Three charges in a plane, antisymmetric: a moment bootstrap for the energy, and which identities to add

Particles 1, 2 and 3 move in the xy plane with masses 1, 1 and 0.5 and charges −1, −1 and 2, and their centre of mass is at rest. The distances of 1 and 2 from 3 are a and b, and from each other u. Throughout, ∇² stands for Σ∇ᵢ²/mᵢ and ∇f·∇g for Σ∇ᵢf·∇ᵢg/mᵢ, summed over the moving particles. E is the lowest level with orbital angular momentum 0 whose spatial wave function is antisymmetric in 1 and 2 and even under y → −y. In units with ħ = 1, in which the Coulomb energy of unit charges at unit distance is 1,
  H = −∇²/2 + V, with V = −2/a − 2/b + 1/u.
A large variational calculation gives E ≈ −2.78098 (computed), and the continuum for this symmetry starts at −8/3. The task is to prove a lower bound without a basis set.

Use Hylleraas's coordinates s = a + b, t = a − b and u. Let p = ab, and let c = (a² + b² − u²)/(2ab) be the cosine of the angle at 3. So V = 1/u − 2s/p, and the configurations are |t| ≤ u ≤ s. The lowest state is unique and has no nodes beyond those that its symmetry forces, so it is χ times a function of s, t and u that is even in t, where χ = st. As ∇²χ = 0, ∇²(χf) = χΔf, where Δf = ∇²f + 2∇χ·∇f/χ. Then
  |∇s|² = 6 + 4c, |∇t|² = 6 − 4c, |∇u|² = 2, ∇s·∇t = 0, ∇s·∇u = s(1 − c)/u, ∇t·∇u = t(1 + c)/u, Δs = 12/s + 3s/p + 8c/s, Δt = 12/t − 3t/p − 8c/t, Δu = 6/u.

Let ψ be the lowest state, ⟨X⟩ the mean of X with weight |ψ|², and g = ∇ ln(ψ/χ). For any function f, ⟨f(H − E)⟩ = 0, which after integrating by parts reads
  ⟨f|g|²/2 + f(V − E) − Δf/4⟩ = 0.
For any vector field Y, integrating by parts gives
  ⟨Y·g + div Y/2⟩ = 0,
where div includes the weight |χ|², so that div(h∇v) = ∇h·∇v + hΔv. Here Y and ∇f must stay bounded near the charges, have no jumps, and grow at most like a power, so that no boundary term is left. The bootstrap keeps a few of these identities, forgets that they come from a wave function, and allows any probability distribution of the configuration and of g that satisfies them. The bound is the lowest energy of any allowed distribution. An identity that this distribution already satisfies can't improve it alone. One that it violates may not either, if other distributions tie with it. To prove a bound, add the identities with multipliers, so that f and Y become sums, and κ multiplies the virial theorem, ⟨|g|²/2 − V′/2⟩ = 0, where V′ is the derivative of V with respect to a dilation, which multiplies each term by its degree in length. Completing the square in g gives
  ⟨f(V − E) − κV′/2 − Δf/4 + div Y/2 − |Y|²/(2(f + κ))⟩ ≤ 0, provided that f ≥ 0 and f + κ ≥ 0.
So if the function in these brackets is nowhere negative with E₀ in place of E, then (E − E₀)⟨f⟩ ≥ 0, and E ≥ E₀. “Proved” means that this was verified rigorously for all configurations by Bernstein subdivision. Proved bounds are rounded down, and the gaps and their percentages come from the bounds and E as printed. Limits are for ε → 0⁺, and a vanishing probability can still add to a mean that is large there. The distributions are rounded, so they meet even the kept identities only to within about 3% of their terms.

Each round scans a list of 25 simple identities for single additions, taking each f with its matching Y. It also looks for groups, by adding all the identities up to some degree and, if they gain, dropping the least useful in turn. It sets aside additions that gain too little, are numerically doubtful, or would bring more than 8 new identities or 20 in all. Of the rest it keeps the one with the largest estimate of ln(old gap/new gap)/(n + 1), even if another has a better bound. Here n is the number of identities added, and the gap is to the computed E. Any other additions shown are picked afterwards, and only if their bounds are worse and don't nearly tie. The tests on the distributions also come afterwards, and play no part in the choice.

Start with (1) and (2):
  (1) f = 1: ⟨|g|²⟩/2 + ⟨1/u⟩ − 2⟨s/p⟩ − E = 0.
  (2) Y = ∇s: ⟨∇s·g⟩ + 2⟨(3 + 2c)/s⟩ + 3⟨s/p⟩/2 = 0.
With f = 1 and Y = 1.34∇s, E ≥ −9 is proved, which leaves a gap of 6.2 to the computed E.
The allowed distribution with the lowest energy is about this one (computed), which no wave function has:
  probability 1 at s = 2/ε, t = 1/ε, u = 1/ε (both far away, in line on the same side of 3), with g = −1.34∇s
  probability 4.4ε at s = 2 + ε, t = 2, u = 2 (particle 2 at 3, in line on the same side of 3), with g = −1.34∇s

Round 1. Some of the candidate identities, tested on this distribution with E = −9:
  (3) f = u: ⟨u|g|²⟩/2 − 3⟨1/u⟩/2 + 1 − 2⟨su/p⟩ − E⟨u⟩ = 0.
    Here the left side tends to +∞.
  (4) Y = u∇s: ⟨u∇s·g⟩ + ⟨s(1 − c)/u⟩/2 + 2⟨u(3 + 2c)/s⟩ + 3⟨su/p⟩/2 = 0.
    Here the left side tends to −∞.
  (5) Y = t∇t: ⟨t∇t·g⟩ + 9 − 3⟨t²/p⟩/2 − 6⟨c⟩ = 0.
    Here the left side is 0 + 9.0 − 28.4 − 6.0 ≈ −25.4.
  (6) f = s: ⟨s|g|²⟩/2 − ⟨(3 + 2c)/s⟩ + ⟨s/u⟩ − 3⟨s/p⟩/4 − 2⟨s²/p⟩ − E⟨s⟩ = 0.
    Here the left side tends to +∞.
  (7) Y = ∇u: ⟨∇u·g⟩ + 3⟨1/u⟩ = 0.
    Here the left side is 0 + 0 ≈ 0.00.
  (8) Y = s∇s: ⟨s∇s·g⟩ + 9 + 3⟨s²/p⟩/2 + 6⟨c⟩ = 0.
    Here the left side tends to −∞.
Adding identities to those kept so far would give (computed):
  (3), (4), (5) and (6): E ≥ −3.0
  (7): no gain (meaning under about 1% of what is left to gain)
  (6) and (8): no gain
Keep (3), (4), (5) and (6). Leaving one of them out would give, for example (computed):
  (3), (4) and (6) alone: no gain
  (3), (4) and (5) alone: E ≥ −6.7
With f = 1 + 0.11s + 0.265u and Y = (1.44 + 0.23u)∇s − 0.27t∇t, E ≥ −3.01 is proved, which leaves a gap of 0.23.
The allowed distribution with the lowest energy is about this one (computed), which no wave function has:
  probability 0.61 at s = 5.62, t = 4.39, u = 4.4 (10° apart as seen from 3), with g = −0.881∇s + 0.426∇t
  probability 0.39 at s = 3.35, t = 2.94, u = 3.35 (in line on opposite sides of 3), with g = −0.98∇s + 0.352∇t
  probability 0.55ε² at s = 1/ε + ε, t = 1/ε, u = 1/ε (particle 2 at 3, particle 1 far away, in line on the same side of 3), with g = −0.613∇s + 0.72∇t
  probability 0.26ε at s = 1/ε + 0.84, t = 1/ε, u = 1/ε + 0.84 (particle 1 far away, in line on opposite sides of 3), with g = −0.613∇s + 0.72∇t

Round 2. Some of the candidate identities, tested on this distribution with E = −3.01:
  (9) Y = u∇u: ⟨u∇u·g⟩ + 4 = 0.
    Here the left side is −0.66 + 4.00 ≈ 3.34.
  (8) as above.
    Here the left side is −32.9 + 9.0 + 22.2 + 1.3 ≈ −0.4.
Adding identities to those kept so far would give (computed):
  (9): E ≥ −2.946
  (8): no gain
Keep (9). With f = 1 + 0.1s + 0.335u and Y = (1.436 + 0.3u)∇s − 0.28t∇t + 0.09u∇u, E ≥ −2.95 is proved, which leaves a gap of 0.17.

Round 3. Some of the candidate identities:
  (10) Y = u²∇u: ⟨u²∇u·g⟩ + 5⟨u⟩ = 0.
  (11) f = t²: ⟨t²|g|²⟩/2 − 9 + ⟨t²/u⟩ + 3⟨t²/p⟩/2 + 6⟨c⟩ − 2⟨st²/p⟩ − E⟨t²⟩ = 0.
  (12) Y = t²∇s: ⟨t²∇s·g⟩ + 2⟨t²(3 + 2c)/s⟩ + 3⟨st²/p⟩/2 = 0.
  (13) Y = t²∇u: ⟨t²∇u·g⟩ + ⟨t²(4 + c)/u⟩ = 0.
  (14) f = su: ⟨su|g|²⟩/2 + ⟨s(c − 4)/u⟩/2 − ⟨u(3 + 2c)/s⟩ + ⟨s⟩ − 3⟨su/p⟩/4 − 2⟨s²u/p⟩ − E⟨su⟩ = 0.
  (15) Y = su∇s: ⟨su∇s·g⟩ + ⟨s²(1 − c)/u⟩/2 + 9⟨u⟩ + 3⟨s²u/p⟩/2 + 6⟨uc⟩ = 0.
  (16) Y = s∇u: ⟨s∇u·g⟩ + ⟨s(7 − c)/u⟩/2 = 0.
  (17) The virial theorem, from ⟨[H, G]⟩ = 0 for the generator G of dilations: ⟨|g|²⟩/2 + ⟨1/u⟩/2 − ⟨s/p⟩ = 0.
  (18) Y = st∇t: ⟨st∇t·g⟩ + 9⟨s⟩ − 3⟨st²/p⟩/2 − 6⟨sc⟩ = 0.
Adding identities to those kept so far would give (computed):
  (7): E ≥ −2.938
  (8): no gain
  (16): no gain
  (17): no gain
  (10), (11), (12), (13), (14), (15) and (18): E ≥ −2.838
Keep (10), (11), (12), (13), (14), (15) and (18). Leaving one of them out would give, for example (computed):
  (10), (11), (12), (13), (14) and (15) alone: no gain
  (10), (11), (12), (13), (14) and (18) alone: E ≥ −2.868
With f = 1 + 0.2s + 0.312u + 0.1316su + 0.0536t² and Y = (1.439 + 0.574u + 0.086su + 0.051t²)∇s + (−0.12t − 0.11st)∇t + (−0.1u − 0.07t² + 0.124u²)∇u, E ≥ −2.84 is proved, which leaves a gap of 0.059.
One more round was tried, but did not end in a better proved bound.

With 14 identities, the gap is 0.95% of the first one, and 52% of the binding energy.